Four strictly correlated electrons in a dot of 13 squares

In the continuous plane, the density ρ is constant on unit squares, listed with their lowest corners: A (1,0) 0.1, B (2,0) 0.2, C (1,1) 0.4, D (2,1) 0.55, E (3,1) 0.35, F (0,2) 0.1, G (1,2) 0.45, H (2,2) 0.65, J (3,2) 0.4, K (4,2) 0.1, L (1,3) 0.2, M (2,3) 0.3, P (3,3) 0.2. Pairs at distance d repel with w = 1/d. V is the least mean repulsion of any plan, a joint distribution of the 4 positions with density ρ.

Bounds on V are rounded outwards (lower ones down, upper ones up). Gaps come from the printed numbers.

With ∫rρ = (9.8, 8.8) and ∫r²ρ ≈ 49.767, the mean d² of a pair is at most (2/3)(49.767 − 173.48/4) ≈ 4.265, which would need a fixed centre of mass. As w is falling and convex in d², V ≥ 2.905.

A plan on cell centres becomes a continuous one, with the same distances, when all particles slide together across their cells. This one gives V ≤ 3.632:
probability | cells | d² | repulsion, rounded
0.05 | ADGJ | 2, 4, 8, 2, 2, 4 | 0.707 + 0.500 + 0.354 + 0.707 + 0.707 + 0.500 = 3.475
0.05 | ADHP | 2, 5, 13, 1, 5, 2 | 0.707 + 0.447 + 0.277 + 1.000 + 0.447 + 0.707 = 3.585
0.05 | BCHJ | 2, 4, 5, 2, 5, 1 | 0.707 + 0.500 + 0.447 + 0.707 + 0.447 + 1.000 = 3.808
0.05 | BCHP | 2, 4, 10, 2, 8, 2 | 0.707 + 0.500 + 0.316 + 0.707 + 0.354 + 0.707 = 3.291
0.1 | BEGH | 2, 5, 4, 5, 2, 1 | 0.707 + 0.447 + 0.500 + 0.447 + 0.707 + 1.000 = 3.808
0.05 | CDHP | 1, 2, 8, 1, 5, 2 | 1.000 + 0.707 + 0.354 + 1.000 + 0.447 + 0.707 = 4.215
0.2 | CEHL | 4, 2, 4, 2, 8, 2 | 0.500 + 0.707 + 0.500 + 0.707 + 0.354 + 0.707 = 3.475
0.05 | CEHP | 4, 2, 8, 2, 4, 2 | 0.500 + 0.707 + 0.354 + 0.707 + 0.500 + 0.707 = 3.475
0.1 | DFHK | 5, 1, 5, 4, 16, 4 | 0.447 + 1.000 + 0.447 + 0.500 + 0.250 + 0.500 = 3.144
0.3 | DGJM | 2, 2, 4, 4, 2, 2 | 0.707 + 0.707 + 0.500 + 0.500 + 0.707 + 0.707 = 3.828

For a lower bound, take any plan and round each coordinate up or down at random, independently and without bias, to a mesh of spacing h. That adds a variance of h²/6 on average, so if w″ ≤ κ the repulsion rises by at most κh²/6 for each pair and axis, or 2κh² in all. Lowering 1/d to (3c² − d²)/(2c³) for d < c makes κ = 2/c³. Whatever the plan, each cell's weight goes equally to its corners, giving node occupations m. So for any potential u on the nodes, the rounded plan costs at least the mesh bound, Σmu + min(repulsion − Σu), minimized over all their configurations. For h = 1 and c = 2.1, with an optimal u rounded:
y = 0, x = 1, 2, 3: m = 0.025, 0.075, 0.05; u = 0.031, 0.187, 0.154
y = 1, x = 1, 2, 3, 4: m = 0.125, 0.3125, 0.275, 0.0875; u = 0.317, 0.61, 0.578, 0.266
y = 2, x = 0, 1, 2, 3, 4, 5: m = 0.025, 0.2375, 0.5125, 0.4875, 0.2125, 0.025; u = 0.127, 0.523, 0.831, 0.799, 0.446, 0.046
y = 3, x = 0, 1, 2, 3, 4, 5: m = 0.025, 0.1875, 0.4, 0.3875, 0.175, 0.025; u = 0.033, 0.423, 0.7, 0.677, 0.364, 0
y = 4, x = 1, 2, 3, 4: m = 0.05, 0.125, 0.125, 0.05; u = 0.136, 0.306, 0.293, 0.112
Rounded down, Σmu is 2.2471 and the minimum is 0.5959, with particles at (2, 0), (4, 2), (2, 3) and (2, 3).

Finer meshes, with upper bounds from sliding plans across cells of side h (the best of which stands for V in gap/V), give
h | nodes | c | mesh bound | 2κh², rounded up | V ≥ | V ≤ | gap/V | time
1 | 23 | 2.1 | 2.843 | 0.432 | 2.411 | 3.632 | 36% | 0.06 s
1/2 | 71 | 1.7 | 3.142 | 0.204 | 2.938 | 3.392 | 14% | 1 s
1/3 | 145 | 1.6 | 3.208 | 0.109 | 3.099 | 3.349 | 7.5% | 16 s

Averages over the finest plan (uncertified):
one electron in | the others' centre | nearest neighbour
A, around (1.5, 0.5) | (2.6, 2.5) | 1.8
B, around (2.5, 0.5) | (2.4, 2.7) | 1.6
C, around (1.5, 1.5) | (2.8, 2.5) | 1.5
D, around (2.5, 1.5) | (2.4, 2.4) | 1.4
E, around (3.5, 1.5) | (2.1, 2.5) | 1.5
F, around (0.5, 2.5) | (2.8, 2.1) | 1.9
G, around (1.5, 2.5) | (2.8, 2.1) | 1.4
H, around (2.5, 2.5) | (2.5, 2.1) | 1.4
J, around (3.5, 2.5) | (2.0, 2.1) | 1.4
K, around (4.5, 2.5) | (2.1, 2.1) | 1.9
L, around (1.5, 3.5) | (2.7, 1.8) | 1.6
M, around (2.5, 3.5) | (2.4, 1.7) | 1.5
P, around (3.5, 3.5) | (2.2, 1.8) | 1.7